Temple and Schur bounds for Cr₄ as a butterfly

All 4 sites are Cr³⁺ (s = 3/2). H = Σ J Sᵢ·Sⱼ over 5 bonds (model values, cm⁻¹):
J = 22 on 1–3
J = 20 on 1–4
J = 8 on 2–4
J = 7 on 2–3
J = 4 on 1–2
Bound E(S), the lowest energy of total spin S, and find the ground state's spin.

Bounds are rounded outwards (lower ones down, upper ones up), and the terms of Schur's sum are rounded up. Errors and differences come from the printed numbers.

With S(…) summing spins, H is H₀ = 20 S₁·S(3,4) + 7 S(1,3,4)·S₂ plus V = −3 S₁·S₂ + 2 S₁·S₃ + S₂·S₄. If S(3,4) and S(1,3,4) have spins a and b, H₀ has Kambe's levels ε = −10 a(a+1) + 6.5 b(b+1) + 3.5 S(S+1) − 50.625. Piece by piece,
  −3 S₁·S₂ ≥ −3×(3/2)×(3/2) = −6.75
  2 S₁·S₃ ≥ −2×(3/2)×(3/2 + 1) = −7.5
  S₂·S₄ ≥ −(3/2)×(3/2 + 1) = −3.75
So V ≥ −6.75 − 7.5 − 3.75 = −18.

By Weyl, a sector's nth level is at least its nth ε − 18; ρ is this bound for n = 2. Its first Kambe state has ⟨H⟩ = η ≥ E, where each bond of V adds J × projection factors × the dot product of the groups it joins. V's squared elements w to other states follow from 6j symbols, and only nonzero ones are listed. Temple gives E ≥ η − Σw/(ρ − η) if η < ρ. The Schur complement gives E ≥ L if L < ρ and Σ w/(ε − 18 − L) ≤ η − L.

S = 0, 4 multiplets: (a, b) = (3, 3/2) at ε = −146.25, (2, 3/2) at −86.25, (1, 3/2) at −46.25, (0, 3/2) at −26.25.
  η = −146.25 − 3×(−3/5)×(−15/4) + 2×(1/2)×(−6) + 1×(4/5)×(−15/4) = −162, and ρ = −104.25.
  To (2, 3/2) at −86.25: w = (2 + 1)²×63/80 = 7.0875
  Temple: E ≥ −162 − 7.0875/57.75 ≥ −162.1228.
  Schur: L = −162.1225 works, as 7.0875/57.8725 ≤ 0.12247 ≤ 0.1225.

S = 1, 9 multiplets: (a, b) = (3, 3/2) at ε = −139.25, (3, 5/2) at −106.75, (2, 1/2) at −98.75, (2, 3/2) at −79.25, …
  η = −139.25 − 3×(−3/5)×(−11/4) + 2×(1/2)×(−6) + 1×(4/5)×(−11/4) = −152.4, and ρ = −124.75.
  To (3, 5/2) at −106.75: w = (−2×3 − 1)²×9/25 = 17.64
  To (2, 1/2) at −98.75: w = 7/8 = 0.875
  To (2, 3/2) at −79.25: w = (15×2 + 11×1)²×7/2000 = 5.8835
  To (2, 5/2) at −46.75: w = 9/1000 = 0.009
  Temple: E ≥ −152.4 − 24.4075/27.65 ≥ −153.2828.
  Schur: L = −153.1506 works, as 17.64/28.4006 + 0.875/36.4006 + 5.8835/55.9006 + 0.009/88.4006 ≤ 0.62112 + 0.02404 + 0.10525 + 0.00011 = 0.75052 ≤ 0.7506.

Diagonalization certifies −162.096534 ≤ E(0) ≤ −162.096533. Errors from that upper end, relative to η − E ≈ −162 + 162.096533 = 0.096533, with Schur and Ritz keeping the lowest Kambe states exactly:
  Weyl: ≥ −164.25 (2231%)
  Temple: ≥ −162.1228 (27%)
  1 state: ≥ −162.1225 (27%), ≤ −162 (100%)
  2 states: ≥ −162.096592 (0.061%), ≤ −162.09630 (0.24%)
  3 states: ≥ −162.096534 (<0.01%), ≤ −162.096533 (<0.01%)
Second-order perturbation theory, −162 − 7.0875/60 ≈ −162.1181, is too low by 22% of η − E.

For other spins Weyl gives E(2) ≥ −143.25 from (3, 3/2), E(3) ≥ −122.25 from (3, 3/2), E(4) ≥ −61.75 from (3, 5/2), and no less for the rest. So S = 0 is lowest, by between −153.1506 + 162.096533 = 8.945933 and −152.4 + 162.096534 = 9.696534 cm⁻¹.